Stacking of close-packed layers, with J₁, J₂, J₃, J₄ and K

An infinite stack of close-packed layers has each layer in position A, B or C, unlike the one below. Let σᵢ = +1 if the step to layer i is A→B, B→C or C→A, and −1 otherwise. The energy is the sum over i of w = −J₁σᵢ₋₁σᵢ − J₂σᵢ₋₂σᵢ − J₃σᵢ₋₃σᵢ − J₄σᵢ₋₄σᵢ − Kσᵢ₋₅σᵢ₋₄σᵢ₋₁σᵢ. Bound the least energy per layer, E₀, over all sequences, for (J₁, J₂, J₃, J₄, K) = (4, −2, 2, −1, −2), (−2, 2, −1, −2, −2) and (−1, −3, −3, −1, 2).

Call a layer h if its two neighbours have the same position, and c otherwise. Then σ changes sign exactly at the h layers, so the letters fix every term. A sequence is a walk v → v′ on 16 states, the last four symbols, and w(x) is the cost of appending x. For any function u, u(v′) − u(v) telescopes, so E₀ ≥ min [w + u(v′) − u(v)] over all steps. Any cycle's mean cost is an upper bound, and the best u reaches the minimum mean cycle.

For (4, −2, 2, −1, −2), no step is cheaper than appending c to hhhh, so E₀ ≥ −4 − 2 − 2 − 1 − 2 = −11. Howard's policy iteration chooses one step p from each state, at first the cheapest. It keeps the best cycle, reroutes the states that miss it, and solves u(v) = w − (cycle mean) + u(v′) along p. The next round takes the steps of least w + u(v′). The table gives each round's p, after rerouting, and its u.

v | w(c) | w(h) | p₁ | u₁ | p₂ | u₂ | p₃ | u₃
cccc | −1 | 1 | c | 0 | h | 6 | h | 4
ccch | −3 | 3 | c | −10 | h | 8/3 | c | 0
cchc | 1 | −1 | h | −8 | h | −2 | h | 0
cchh | −5 | 5 | c | −18 | c | −8/3 | c | −2
chcc | −3 | 3 | c | −6 | h | −4/3 | h | 2
chch | −1 | 1 | c | −8 | h | −10/3 | h | −2
chhc | 3 | −3 | h | −14 | h | 0 | h | 0
chhh | −7 | 7 | c | −16 | c | −14/3 | c | −4
hccc | −5 | 5 | c | −4 | c | 10/3 | c | 2
hcch | −7 | 7 | c | −14 | c | −20/3 | c | −4
hchc | −3 | 3 | c | −8 | c | −2 | c | 2
hchh | −9 | 9 | c | −22 | c | −20/3 | c | −6
hhcc | −7 | 7 | c | −10 | c | −4/3 | c | −2
hhch | −5 | 5 | c | −12 | h | 2/3 | c | 0
hhhc | −1 | 1 | c | −10 | c | 0 | c | 0
hhhh | −11 | 11 | c | −20 | c | −26/3 | c | −8

Gaps are relative to the full range of the energy per layer, from the minimum to the maximum mean cycle, 14.
Round 1: repeating (c) = 3C gives E₀ ≤ −1. The worst step, chch → hchh, gives E₀ ≥ 1 − 22 + 8 = −13, a gap of 86%.
Round 2: repeating (hhc) = 9R gives E₀ ≤ −7/3. A worst step, ccch → cchc, gives E₀ ≥ −3 − 2 − 8/3 = −23/3, a gap of 38%.
Round 3: repeating (hhchcchc) = 8H gives E₀ ≤ −3. Take u = u₃. Then no excess Δ = w + u(v′) − u(v) + 3 is negative:

v | u | Δ(c) | Δ(h)
cccc | 4 | 2 | 0
ccch | 0 | 0 | 4
cchc | 0 | 6 | 0
cchh | −2 | 0 | 6
chcc | 2 | 0 | 0
chch | −2 | 6 | 0
chhc | 0 | 4 | 0
chhh | −4 | 0 | 6
hccc | 2 | 0 | 6
hcch | −4 | 0 | 12
hchc | 2 | 0 | 2
hchh | −6 | 0 | 14
hhcc | −2 | 0 | 8
hhch | 0 | 0 | 2
hhhc | 0 | 0 | 4
hhhh | −8 | 0 | 14

Δ vanishes along hhch → hchc → chcc → hcch → cchc → chch → hchh → chhc → hhch, which repeats (cchchhch), the polytype 8H with layers ABCACBCB, so E₀ = (J₂ + 2K)/2 = −3. Other cycles, such as (cccchchhch) = 30R, have no excess either. In all, 12 steps on 11 states lie on such cycles. The largest eigenvalue of their adjacency matrix is the root 1.0804 of x¹⁰ − x² − 1, whose logarithm, 0.077, is the residual entropy per layer. Now vary J₂ alone. As E₀ is concave, certificates at the crossings and limits (not shown) prove the whole table.

a ground state | E₀ | range
(ch) = 4H | 3 + J₂ | J₂ ≤ −11
(chchh) = 10H | (3J₂ − 7)/5 | −11 ≤ J₂ ≤ −6
(cchchhch) = 8H | (J₂ − 4)/2 | −6 ≤ J₂ ≤ −2
(cccchchhch) = 30R | (J₂ − 13)/5 | −2 ≤ J₂ ≤ −1/3
(c) = 3C | −3 − J₂ | J₂ ≥ −1/3

For (−2, 2, −1, −2, −2), no step is cheaper than appending h to cchh, so E₀ ≥ −2 − 2 − 1 − 2 − 2 = −9.

v | w(c) | w(h) | p₁ | u₁ | p₂ | u₂ | p₃ | u₃ | p₄ | u₄
cccc | 5 | −5 | h | 0 | h | −9/2 | h | 0 | h | 0
ccch | 3 | −3 | c | 4 | h | −5/4 | h | 2 | h | 2
cchc | −1 | 1 | c | 0 | c | 17/4 | h | 6 | h | 6
cchh | 9 | −9 | h | −8 | h | 0 | h | 2 | h | 2
chcc | 1 | −1 | h | 0 | h | 7/2 | c | 8 | c | 8
chch | 7 | −7 | c | 4 | h | −5/4 | h | 2 | h | 2
chhc | 3 | −3 | h | −2 | h | 15/4 | c | 10 | h | 6
chhh | 5 | −5 | h | 0 | h | 29/4 | h | 8 | h | 8
hccc | 1 | −1 | h | 4 | c | −7/4 | c | 4 | c | 4
hcch | −1 | 1 | c | 0 | h | 11/4 | h | 6 | h | 6
hchc | −5 | 5 | c | −4 | c | 1/4 | c | 6 | c | 6
hchh | 5 | −5 | c | 4 | h | 4 | h | 6 | h | 6
hhcc | −3 | 3 | c | 2 | c | −3 | c | 4 | c | 4
hhch | 3 | −3 | c | 0 | c | 5 | h | 6 | h | 6
hhhc | −1 | 1 | h | 2 | h | 31/4 | c | 6 | c | 6
hhhh | 1 | −1 | c | 4 | c | 21/2 | c | 10 | c | 10

Gaps are relative to the full range, 9.
Round 1: repeating (chc) = 6H gives E₀ ≤ −1. The worst step, ccch → cchh, gives E₀ ≥ −3 − 8 − 4 = −15, a gap of 156%.
Round 2: repeating (hhchcchh) = 16H gives E₀ ≤ −7/4. The worst step, hhhc → hhcc, gives E₀ ≥ −1 − 3 − 31/4 = −47/4, a gap of 111%.
Round 3: repeating (hhhhcccc) = 24R gives E₀ ≤ −3. The worst step, chhc → hhch, gives E₀ ≥ −3 + 6 − 10 = −7, a gap of 44%.
Round 4: repeating (hhhhcccc) = 24R gives E₀ ≤ −3. Take u = u₄. Then no excess Δ = w + u(v′) − u(v) + 3 is negative:

v | u | Δ(c) | Δ(h)
cccc | 0 | 8 | 0
ccch | 2 | 10 | 0
cchc | 6 | 4 | 0
cchh | 2 | 16 | 0
chcc | 8 | 0 | 0
chch | 2 | 14 | 0
chhc | 6 | 4 | 0
chhh | 8 | 6 | 0
hccc | 4 | 0 | 0
hcch | 6 | 2 | 0
hchc | 6 | 0 | 4
hchh | 6 | 8 | 0
hhcc | 4 | 0 | 8
hhch | 6 | 6 | 0
hhhc | 6 | 0 | 4
hhhh | 10 | 0 | 2

Δ vanishes along hhhh → hhhc → hhcc → hccc → ccch → cchh → chhh → hhhh, which repeats (ccchhhh), the polytype 7H with layers ABCABAB, so E₀ = (J₁ − 3J₂ + J₃ + J₄ + 5K)/7 = −3. Other cycles, such as (cccchhhh) = 24R, have no excess either. In all, 9 steps on 8 states lie on such cycles. The largest eigenvalue of their adjacency matrix is the root 1.0970 of x⁸ − x − 1, whose logarithm, 0.093, is the residual entropy per layer. Now vary J₄ alone.

a ground state | E₀ | range
(chhh) = 8H | (3 + 2J₄)/2 | J₄ ≤ −25/4
(chhhh) = 15R | (3J₄ − 5)/5 | −25/4 ≤ J₄ ≤ −15/4
(ccchhhh) = 7H | (J₄ − 19)/7 | −15/4 ≤ J₄ ≤ −2
(cccchhhh) = 24R | −3 | −2 ≤ J₄ ≤ 0
(h) = 2H | −3 − J₄ | J₄ ≥ 0

For (−1, −3, −3, −1, 2), no step is cheaper than appending h to hccc, so E₀ ≥ −1 − 3 − 3 − 1 − 2 = −10.

v | w(c) | w(h) | p₁ | u₁ | p₂ | u₂
cccc | 6 | −6 | h | 0 | h | 0
ccch | −8 | 8 | c | 2 | c | 2
cchc | −2 | 2 | h | 6 | h | 6
cchh | 0 | 0 | c | 10 | c | 10
chcc | 4 | −4 | h | 6 | c | 4
chch | −6 | 6 | c | 0 | c | 0
chhc | 0 | 0 | c | 6 | c | 6
chhh | −2 | 2 | c | 6 | c | 6
hccc | 10 | −10 | h | −4 | h | −4
hcch | −4 | 4 | c | 6 | c | 6
hchc | 2 | −2 | h | 2 | h | 2
hchh | 4 | −4 | h | 6 | h | 6
hhcc | 8 | −8 | h | 2 | h | 2
hhch | −2 | 2 | c | 4 | c | 4
hhhc | 4 | −4 | h | 4 | h | 4
hhhh | 2 | −2 | c | 10 | c | 10

Gaps are relative to the full range, 10.
Round 1: repeating (ch) = 4H gives E₀ ≤ −4. The worst step, chcc → hccc, gives E₀ ≥ 4 − 4 − 6 = −6, a gap of 20%.
Round 2: repeating (ch) = 4H gives E₀ ≤ −4. Take u = u₂. Then no excess Δ = w + u(v′) − u(v) + 4 is negative:

v | u | Δ(c) | Δ(h)
cccc | 0 | 10 | 0
ccch | 2 | 0 | 20
cchc | 6 | 0 | 0
cchh | 10 | 0 | 0
chcc | 4 | 0 | 2
chch | 0 | 0 | 16
chhc | 6 | 0 | 2
chhh | 6 | 0 | 10
hccc | −4 | 18 | 0
hcch | 6 | 0 | 12
hchc | 2 | 8 | 0
hchh | 6 | 8 | 0
hhcc | 2 | 6 | 0
hhch | 4 | 0 | 8
hhhc | 4 | 6 | 0
hhhh | 10 | 0 | 2

Δ vanishes along chch → hchc → chch, which repeats (ch), the polytype 4H with layers ABCB, so E₀ = J₂ − J₄ − K = −4. The only other such cycle, (ccch) = 8H, shares no state with it, so there is no residual entropy. Now vary J₃ alone.

a ground state | E₀ | range
(cch) = 6H | (3J₃ − 1)/3 | J₃ ≤ −13/3
(ccch) = 8H | (J₃ − 5)/2 | −13/3 ≤ J₃ ≤ −3
(ch) = 4H | −4 | −3 ≤ J₃ ≤ 1
(chhh) = 8H | (−7 − J₃)/2 | 1 ≤ J₃ ≤ 5
(chh) = 9R | −1 − J₃ | J₃ ≥ 5